Weighted clusters for the spin-1/2 XXZ model on the square lattice, Δ = 3

Spins 1/2 sit on the infinite square lattice. Its 2D cell has one site (A), and A(1,0) is A shifted by (1,0) cells. Each cell's two bonds are equivalent, with J = 1: A–A(1,0), A–A(0,1).
H = Σ J (SˣᵢSˣⱼ + SʸᵢSʸⱼ + Δ SᶻᵢSᶻⱼ) counts each bond once, with Δ = 3 and ħ = 1. Bound the ground-state energy per site, e.

Bounds are rounded outwards (lower ones down, upper ones up). Gaps and percentages come from the printed numbers.

Let t be the mean of ⟨SˣSˣ + SʸSʸ⟩ over the bonds and z that of ⟨SᶻSᶻ⟩ over the bonds. Then e = 2t + 6z. One bond splits by its total Sᶻ, with levels −1.25, −0.25, 0.75. Term by term, e ≥ −2 × 1.25 = −2.5000.

Any state bounds e from above. These repeat a unit along the given cell vectors, perhaps with commuting or disjoint gates on top, so that interval arithmetic can evaluate them on the infinite lattice.
optimized unit | repeated by | e ≤
two unentangled spins | (1,1) (1,−1) | −1.5 + 10⁻⁶
two spins with 4 commuting gates exp(−iθSᶻSᶻ), one a bond, in local axes | (1,1) (1,−1) | −1.5542
one 16-site cluster | (4,0) (0,4) | −1.5416
one 16-site cluster joined by three 4-site gates | (4,0) (0,4) | −1.5554

For Anderson's cluster bound, spread one cell's total couplings, 2 for t and 6 for z, over the matching terms in a cluster, to make an operator W. Averaged over its symmetry copies, ⟨W⟩ = e in the ground state, so e ≥ λ for its lowest eigenvalue λ. The weights can be tuned, and other terms added with weights that cancel over equivalent places, since neither changes that average. These are six of 37 clusters tried with tuned weights, each the best trade-off of bound and simplicity in its size range, except IV, picked as a weaker contrast:
I, A with its four neighbours: A, A(1,0), A(−1,0), A(0,1), A(0,−1)
II, A with its four neighbours and two further sites: A, A(−1,0), A(1,0), A(0,1), A(0,−1), A(−1,1), A(−1,−1)
III, a bond with its six neighbours: A, A(1,0), A(−1,0), A(2,0), A(0,1), A(0,−1), A(1,1), A(1,−1)
IV, A with its four neighbours and four further sites: A, A(1,0), A(−1,0), A(0,1), A(0,−1), A(2,0), A(−2,0), A(0,2), A(0,−2)
V, a square with its eight neighbours: A, A(1,0), A(1,1), A(0,1), A(−1,0), A(0,−1), A(2,0), A(1,−1), A(−1,1), A(0,2), A(2,1), A(1,2)
VI, a square with its eight neighbours and two further sites: A, A(1,0), A(1,1), A(0,1), A(−1,0), A(1,2), A(−1,1), A(0,2), A(0,−1), A(2,1), A(2,0), A(1,−1), A(−1,−1), A(2,2)

The table has certified lower bounds on e, with the number of free weights in brackets. The gap is from a row's best bound to the best trial state's energy, relative to that energy's magnitude, 1.5554.
cluster | sites | bonds | equal weights | tuned weights | added pair terms | added four-site terms | gap | seconds
I | 5 | 4 | −1.6062 | none free | none free | none free | 3.3% | <0.1
II | 7 | 8 | −1.6144 | −1.5740 (8) | −1.5626 (18) | −1.5621 (115) | 0.43% | 0.7
III | 8 | 9 | −1.6099 | −1.5632 (6) | −1.5621 (12) | −1.5621 (77) | 0.43% | 1
IV | 9 | 8 | −1.6971 | −1.5832 (2) | −1.5618 (4) | −1.5608 (6) | 0.35% | 1
V | 12 | 16 | −1.5983 | −1.5573 (4) | −1.5564 (10) | not run | 0.064% | 2
VI | 14 | 20 | −1.5855 | −1.5568 (8) | −1.5562 (40) | not run | 0.051% | 30
On VI, tuned weights close 95% of the gap from −1.5855 and added pair terms 2.0%.

Number the sites of III from 1 to 8. Each row's terms share its weight evenly.
for | terms | equal weight | mean in a ground state of that W | tuned weight
t | 1–2 | 2/9 | −0.062 | 0.3
t | 1–3, 2–4 | 4/9 | −0.133 | 0.6
t | 1–5, 1–6, 2–7, 2–8 | 8/9 | −0.083 | 0.8
t | 5–7, 6–8 | 4/9 | −0.184 | 0.3
z | 1–2 | 2/3 | −0.221 | 3
z | 1–3, 2–4 | 4/3 | −0.240 | 0.3
z | 1–5, 1–6, 2–7, 2–8 | 8/3 | −0.221 | 4.6
z | 5–7, 6–8 | 4/3 | −0.243 | −1.9
Equal weights let t be −0.184 on 5–7 but −0.062 on the equivalent 1–2. Tuning gives these two terms the weights 0.15 and 0.30, and both means become −0.069 in a mixture of the tuned W's lowest states. For total Sᶻ = 0, 1, 2, 3, 4, W's lowest levels are −1.5636, −1.5357, −1.5376, −1.3904, 1.5000. With these rounded weights, interval Cholesky factorization proves W ≥ −1.5637, so e ≥ −1.5637. The table's −1.5632 comes from a separate certificate, with the weights tuned to seven decimals.

That optimum still tells apart operators that the lattice makes equivalent. Added terms equalize the set below, the best of up to four tried, using one of the six further free weights.
added terms | mean beforehand | weight
Sᶻ₁Sᶻ₇, Sᶻ₁Sᶻ₈, Sᶻ₂Sᶻ₅, Sᶻ₂Sᶻ₆ | 0.233 | −1.75
Sᶻ₃Sᶻ₅, Sᶻ₃Sᶻ₆, Sᶻ₄Sᶻ₇, Sᶻ₄Sᶻ₈ | 0.235 | 1.75
The eight earlier weights are now 0.43, 0.42, 1, 0.15, 2.03, 2.11, 3.03, −1.17. With this rounding, W ≥ −1.5622, so e ≥ −1.5622, a gain of 0.0015. The table's −1.5621 comes from a separate certificate, with all twelve free weights tuned to seven decimals.

The best lower bound is the table's entry for VI with added pair terms, whose certificate isn't printed. So −1.5562 ≤ e ≤ −1.5554. Quantum Monte Carlo on 900 sites at temperature 1/40 gives an uncertified −1.5555 ± 0.0002.

Retuning cluster V, without added terms, at other values of Δ gives these bounds, beside its uncertified means:
Δ | e ≥ | t | z
0 | −0.5713 | −0.29 | −0.05
1 | −0.7234 | −0.24 | −0.12
2 | −1.0904 | −0.10 | −0.22
4 | −2.0424 | −0.04 | −0.24
5 | −2.5337 | −0.03 | −0.25
7 | −3.5240 | −0.02 | −0.25
Used as a trial state at another Δ, the original ground state has energy e + (2z)(Δ − 3), which can't be below that row's bound. Since e ≤ −1.5554, Δ = 4 gives z ≥ (−2.0424 + 1.5554)/2 ≥ −0.244 and Δ = 2 gives z ≤ (−1.0904 + 1.5554)/(−2) ≤ −0.232.